Extinction rate of a population with threshold infection, gap filling and erosion

Each site of an infinite chain is empty (0) or holds a particle (1). Strings of adjacent sites change as follows:
1 → 0 at rate 1
100 → 110, 001 → 011 and 101 → 111 at rate 1 each
101 → 111 at rate 0.75
10 → 00 and 01 → 00 at rate 0.75 each
Bound the gap α above the empty state: the supremum of the rates at which the mean particle number decays exponentially from every finite start.

Bounds are rounded outwards (lower ones down, upper ones up). Percentages come from the printed bounds.

Let [w] count the occurrences of a pattern w, with * for any site, and let a prime denote the expected rate of change. Empty sites can be eliminated, as in [10] = [1] − [11]. Then
[1]′ = −0.5[1] − 0.5[11] − 0.25[1*1] + 0.25[111]
[11]′ = 2[1] − 5.5[11] + 1.5[1*1]
[1*1]′ = 2[11] − 5[1*1] − 0.5[111] + 2[1**1] − 0.5[1*11] − 0.5[11*1] + 0.5[1111]
[111]′ = 2[11] + 1.75[1*1] − 8.25[111] + 0.75[1*11] + 0.75[11*1]

Lower bounds. These equations need not close. It is enough to find a combination F, at least a multiple of the particle number, with F′ ≤ −γF in every finite configuration; then α ≥ γ.
- F = [1] has F′ = −0.5[1] − 0.5[11] − 0.25[1*1] + 0.25[111]. On the configurations 1, 11, 101, 111, 1001, 1011, 1101, 1111, −F′/F is 0.50, 0.75, 0.63, 0.83, 0.50, 0.75, 0.75, 0.88. In general −F′ − 0.5F = 0.5[11] + 0.25[101] ≥ 0, so α ≥ 0.5.
- F = 8[1] − [11] = 7[1] + [01] has F′ = −6[1] + 1.5[11] − 3.5[1*1] + 2[111]. On the configurations 1, 11, 101, 111, 1001, 1011, 1101, 1111, −F′/F is 0.75, 0.70, 0.97, 0.75, 0.75, 0.87, 0.87, 0.78. In general −F′ − 0.7F = 0.4[010] + 3.5[101] + 1.1[111] ≥ 0, so α ≥ 0.7.
- F = 20[1] − 3[11] − 2[1*1] + [111] = 16[1] + 2[01] + 2[001] + [011] has F′ = −16[1] + 4.5[11] + 2.25[1*1] − 2.25[111] − 4[1**1] + 1.75[1*11] + 1.75[11*1] − [1111]. On the configurations 1, 11, 101, 111, 1001, 1011, 1101, 1111, −F′/F is 0.80, 0.74, 0.78, 0.74, 0.90, 0.79, 0.79, 0.75. In general −F′ − 0.73F = 0.31[01] + 0.3[101] + 1.09[0010] + 0.18[0110] + 4[1001] + 1.16[1011] + 2.25[1101] + 1.32[1111] ≥ 0, so α ≥ 0.73.

Upper bounds. Ending the process once its particles span more than 3 sites only speeds the decay. The shapes 1, 11, 101, 111 then have the generator G = [[−4.5,2,0,0], [3.5,−5.5,0,2], [5,0,−8.75,1.75], [0,3.5,1,−6.5]]. The vector f = (4, 6, 4, 5) has −Gf = (6, 9, 6.25, 7.5) ≤ 1.57f, so α ≤ 1.57. Widths 2, 4, 6, 9, 12 with f optimized give 2.31, 1.15, 0.878, 0.785, 0.7685 (the last in 4 s).

An F with F′ ≥ −γF likewise gives α ≤ γ. Linear programs over the patterns up to each length, verified in integers, give:
length | α ≥ | α ≤ | seconds
1 | 0.500 | 1.00 | 0.2
2 | 0.708 | 0.942 | 0.2
3 | 0.750 | 0.866 | 0.2
4 | 0.7611 | 0.820 | 0.3
5 | 0.7639 | 0.795 | 0.3
6 | 0.7646 | 0.782 | 0.8
8 | 0.7649 | 0.7698 | 13

So 0.7649 ≤ α ≤ 0.7685, a width of 0.47% of the upper bound. Counts of single sites reach 65% of the upper bound.